Delsarte–Yudin bounds for 57 particles on the sphere S¹⁸ with the logarithmic repulsion −ln r

N = 57 classical particles lie on the unit sphere in ℝ¹⁹, and r is the chord between two. The energy E sums −ln r over all 1596 pairs, and E₀ is its minimum.

Bounds are rounded outwards (lower ones down, upper ones up). Gaps come from the printed bounds, and shares of the gap are rounded so that they add up.

With t = x·y = 1 − r²/2, a pair has f(t) = −½ ln(2 − 2t). The zonal polynomials of S¹⁸ are P₁ = t, P₂ = (19t² − 1)/18, P₃ = (7t³ − t)/6, P₄ = (161t⁴ − 42t² + 1)/120, … By the addition theorem, each structure factor S_k = 1 + (2/57) Σ_pairs P_k(t) is a sum of squares. For h = Σ c_k P_k,
E = 1624.5 c₀ − 28.5 h(1) + Σ_pairs (f − h) + 28.5 Σ_(k≥1) c_k S_k,
so E₀ ≥ 1624.5 c₀ − 28.5 h(1) if h ≤ f and c₁, c₂, … ≥ 0.

Where should h touch f? The uniform moments are ⟨t^j⟩ = 0, 1/19, 0, 1/133, … If S₁ to S_m vanished, a particle's 56 partners would have Σ t^j = 57⟨t^j⟩ − 1 = −1, 2, −1, −4/7, … up to j = m. Rule m, the Gauss or Radau quadrature for these sums, puts w partners at each root t of a polynomial. As f's derivatives are nonnegative, its Hermite interpolant there is an h ≤ f. Each has c_k ≥ 0, and proves E₀ ≥ 28.5 Σ w f. The last column is the rule's own 1 + Σ w P_(m+1)(t), which no real configuration can make negative. All entries are calculated from the unrounded t and w.
m | polynomial | t (w) | f(t) | lower bound | S_(m+1)
1 | 56t + 1 | −0.018 (56) | −0.3554 | −567.3 | −2.1
2 | (t + 1)(55t − 1) | −1 (1.98), 0.018 (54.02) | −0.6931, −0.3374 | −558.59 | −1.1
3 | 37t² + 18t − 1 | −0.537 (6.5), 0.050 (49.5) | −0.5614, −0.3207 | −556.529 | 1.5
At m = 4, the rule has a root outside (−1, 1). Rule 3 has S₅ = 1.1, S₆ = 0.87, S₇ = 0.99, S₈ = 1.0, S₉ = 1.0, and nothing negative up to k = 16, so by duality those degrees add nothing.

For an explicit h of degree 3, round the nodes to −0.55, −0.55, 0.05, 0.05 (doubled where h is tangent). Calculated unrounded and shown to 6 decimals, f's divided differences are
order 0: −0.565701, −0.565701, −0.320927, −0.320927
order 1: 0.322581, 0.407957, 0.526316
order 2: 0.142294, 0.197265
order 3: 0.091619
h = −0.565701 + 0.322581(t + 0.55) + 0.142294(t + 0.55)² + 0.091619(t + 0.55)²(t − 0.05)
= −0.346624 + 0.501779t + 0.238493t² + 0.091619t³
= −0.334071 + 0.514868 P₁ + 0.225941 P₂ + 0.07853 P₃.
Here f − h = (t + 0.55)²(t − 0.05)² f⁽⁴⁾(ξ)/24 ≥ 0, h(1) = 0.485268 and E₀ ≥ −556.53.

The best of 799 numerical descents has, numerically, 8 kinds of site, with t from −0.813 to 0.314. Its verified energy gives −556.529 ≤ E₀ ≤ −556.023. Random positions average −530.35, so the correlation energy (the amount that the upper bound saves) is 25.67. Relative to the correlation energy, the gap is 44% at degree 1, 10% at 2 and 2.0% at 3.

Of the remaining gap of 0.506, Σ (f − h) supplies 84.6% (all shares are uncertified, and from unrounded values). Here the trial's pairs are assigned to the relaxed optimum's nearest shell in t:
r | partners, relaxed | partners, trial | share of gap
1.378 | 49.5 | 51.68 | 71.4%
1.753 | 6.50 | 4.32 | 13.2%
The S_k supply 15.4%. Forbidding P_k at degree 3 adds the last column to the relative gap. A 0 means zero within the solvers' tolerance.
k | c_k | relaxed S_k | trial S_k | share of gap | loss
1 | 0.515 | 0 | 0 | 0% | 1100%
2 | 0.227 | 0 | 0.0065 | 8.3% | 42%
3 | 0.0796 | 0 | 0.016 | 7.1% | 8.0%

No slack term can exceed the gap, so a ground state has every r ≥ 0.4 (by interval bounds on the last f − h; the trial's least is 1.171) and S₁ ≤ 0.506/(28.5c₁) ≤ 0.035, or |Σx| ≤ 1.5.